Ground-state bootstrap of a star of double wells

On the whole of ℝ⁴, with ħ = 1, H = ½(p_x² + p_y² + p_z² + p_w²) + V and
  V = −0.5(x² + y² + z² + w²) + (x⁴ + y⁴ + z⁴ + w⁴) + 2(xw + xy + xz).
Bound the ground energy E₀ on both sides.

Bounds, including derived ones, are rounded outwards (lower ones down, upper ones up). Widths, growth factors and percentages come from the printed numbers.

Expanded, V = x⁴ + y⁴ + z⁴ + w⁴ − 0.5x² + 2xy + 2xz + 2xw − 0.5y² − 0.5z² − 0.5w². The ground state is invariant under (x, y, z, w) → (−x, −y, −z, −w), (z, w) → (w, z) and (y, z) → (z, y). The partial derivatives of V are
  V_x = 4x³ − x + 2y + 2z + 2w
  V_y = 4y³ + 2x − y
  V_z = 4z³ + 2x − z
  V_w = 4w³ + 2x − w
Stationarity, ⟨[H, O]⟩ = 0, gives
  O = xp_x: ⟨p_x²⟩ = 4⟨x⁴⟩ − ⟨x²⟩ + 2⟨xy⟩ + 2⟨xz⟩ + 2⟨xw⟩
  O = yp_y: ⟨p_y²⟩ = 4⟨y⁴⟩ + 2⟨xy⟩ − ⟨y²⟩
  O = xp_y − yp_x: −4⟨x³y⟩ + 4⟨xy³⟩ + 2⟨x²⟩ − 2⟨y²⟩ − 2⟨yz⟩ − 2⟨yw⟩ = 0
  O = xp_z − zp_x: −4⟨x³z⟩ + 4⟨xz³⟩ + 2⟨x²⟩ − 2⟨yz⟩ − 2⟨z²⟩ − 2⟨zw⟩ = 0
  O = xp_w − wp_x: −4⟨x³w⟩ + 4⟨xw³⟩ + 2⟨x²⟩ − 2⟨yw⟩ − 2⟨zw⟩ − 2⟨w²⟩ = 0
So E₀ = ⟨ε⟩, with ε = 3x⁴ + 3y⁴ + 3z⁴ + 3w⁴ − x² + 4xy + 4xz + 4xw − y² − z² − w².

Every state has ⟨O†O⟩ ≥ 0, and the ground state also has ⟨O†[H, O]⟩ ≥ 0, as O cannot lower its energy. For O = ∂_x + W, with a polynomial W, these are ⟨P⟩ ≥ 0 and ⟨N⟩ ≥ 0, where
  P = xV_x + W² − W_x, N = ½V_xx − 2WV_x + 0.5|∇W|², and likewise in the other variables.

From below:
  O = ∂_x + 1.7x + 0.7y + 0.7z + 0.7w: P₁ = 4x⁴ + 1.89x² + 4.38xy + 4.38xz + 4.38xw + 0.49y² + 0.98yz + 0.98yw + 0.49z² + 0.98zw + 0.49w² − 1.7
  O = ∂_y + 0.7x + 1.5y − 0.2z − 0.2w: P₂ = 4y⁴ + 0.49x² + 4.1xy − 0.28xz − 0.28xw + 1.25y² − 0.6yz − 0.6yw + 0.04z² + 0.08zw + 0.04w² − 1.5
  O = ∂_z + 0.7x − 0.2y + 1.5z − 0.2w: P₃ = 4z⁴ + 0.49x² − 0.28xy + 4.1xz − 0.28xw + 0.04y² − 0.6yz + 0.08yw + 1.25z² − 0.6zw + 0.04w² − 1.5
  O = ∂_w + 0.7x − 0.2y − 0.2z + 1.5w: P₄ = 4w⁴ + 0.49x² − 0.28xy − 0.28xz + 4.1xw + 0.04y² + 0.08yz − 0.6yw + 0.04z² − 0.6zw + 1.25w² − 1.5
  ε − 0.5P₁ − 0.5P₂ − 0.5P₃ − 0.5P₄ = x⁴ + y⁴ + z⁴ + w⁴ − 2.68x² + 0.04xy + 0.04xz + 0.04xw − 1.91y² + 0.07yz + 0.07yw − 1.91z² + 0.07zw − 1.91w² + 3.1
This is −1.7 plus a sum of squares, whose exact Gram matrix has size 11.
Hence E₀ ≥ −1.7.

From above:
  O = ∂_x + 1.81x + 0.272y + 0.272z + 0.272w: N₅ = −14.48x⁴ − 2.176x³y − 2.176x³z − 2.176x³w + 9.62x² − 6.696xy − 6.696xz − 6.696xw − 1.088y² − 2.176yz − 2.176yw − 1.088z² − 2.176zw − 1.088w² + 1.249026
  O = ∂_y + 0.272x + 2.52y + 0.006z + 0.006w: N₆ = −2.176xy³ − 20.16y⁴ − 0.048y³z − 0.048y³w − 1.088x² − 9.536xy − 0.024xz − 0.024xw + 11.04y² + 0.012yz + 0.012yw + 2.712228
  O = ∂_z + 0.272x + 0.006y + 2.52z + 0.006w: N₇ = −2.176xz³ − 0.048yz³ − 20.16z⁴ − 0.048z³w − 1.088x² − 0.024xy − 9.536xz − 0.024xw + 0.012yz + 11.04z² + 0.012zw + 2.712228
  O = ∂_w + 0.272x + 0.006y + 0.006z + 2.52w: N₈ = −2.176xw³ − 0.048yw³ − 0.048zw³ − 20.16w⁴ − 1.088x² − 0.024xy − 0.024xz − 9.536xw + 0.012yw + 0.012zw + 11.04w² + 2.712228
  −ε − 0.3N₅ − 0.2N₆ − 0.2N₇ − 0.2N₈ = 1.344x⁴ + 0.6528x³y + 0.6528x³z + 0.6528x³w + 0.4352xy³ + 0.4352xz³ + 0.4352xw³ + 1.032y⁴ + 0.0096y³z + 0.0096y³w + 0.0096yz³ + 0.0096yw³ + 1.032z⁴ + 0.0096z³w + 0.0096zw³ + 1.032w⁴ − 1.2332x² − 0.0744xy − 0.0744xz − 0.0744xw − 0.8816y² + 0.648yz + 0.648yw − 0.8816z² + 0.648zw − 0.8816w² − 2.0020446
This is −3.85 plus a sum of squares, whose exact Gram matrix has size 11.
Hence E₀ ≤ 3.85.

Give weight 1 to x, y, z and w and weight 2 to each momentum. Both conditions, for all O up to a total weight, and stationarity, for products of two such O, form a semidefinite program in the moments. Its least and greatest ⟨H⟩ bound E₀, and its duals are checked exactly. The width between the bounds is relative to the zero-point energy, E₀ − min V ≈ 5.68.

constraints | free moments | lower | upper | width | seconds
⟨V⟩ with position moments only | 15 | −4.3978 | none | — | 0.02
weight 2, without ⟨O†[H, O]⟩ ≥ 0 | 14 | −1.41 | none | — | 0.04
weight 2 (19 operators) | 14 | −1.41 | 2.98 | 0.77 | 0.05
weight 3 (55 operators) | 42 | 1.15 | 1.85 | 0.12 | 0.4
weight 4 (140 operators) | 101 | 1.2757 | 1.40 | 0.022 | 6

Trial states give E₀ ≤ 1.49 (Hartree product) and E₀ ≤ 1.2822 (26 oscillator states a variable). The bootstrap's upper bound passes the first at weight 4.

With constraints left out at weight 3, each bound's distance from the opposite end of the best interval, [1.2757, 1.2822], grows by the factor in brackets:

restriction | lower | upper
no O above weight 2 mixes variables | 0.98 (×2.3) | 1.86 (×1.0)
⟨O†O⟩ only without momenta | −2.11 (×26) | 2.79 (×2.6)
⟨O†[H, O]⟩ ≥ 0 only to weight 2, stationarity kept | −1.41 (×20) | 2.98 (×3.0)
⟨O†O⟩ only to weight 2 | −1.40 (×20) | 2.97 (×3.0)
no O of weight 3 acts on x | 0.40 (×6.7) | 1.86 (×1.0)

The same constraints bound other means. The further columns are uncertified.

mean of | certified at weight 3 | a loose optimum at weight 2, without ⟨O†[H, O]⟩ ≥ 0 | Hartree product state
x² | [0.43, 1.04] | 1.37 | 0.95
y² | [0.36, 0.65] | 0.93 | 0.59
xy | [−0.62, −0.16] | −0.89 | −0.53
zw | [0.06, 0.42] | 0.62 | 0.36
x⁴ | [0.5, 1.6] | 1.89 | 1.42
p_x² | [0.87, 1.64] | 0.87 | 1.55

The covariance of x and y is in [−0.62, −0.16], so they are anticorrelated. A Gaussian with variances 0.15, 0.21, 0.21 and 0.21, centred at (−0.9, 0.61, 0.61, 0.61), gives E₀ ≤ 1.644, above the best upper bound by 6.4% of the zero-point energy. The harmonic approximation min V + ½Σω, with min V ≈ −4.398 and ω ≈ 2.85, 3.10, 3.10, 4.20, gives 2.227, which is provably too high.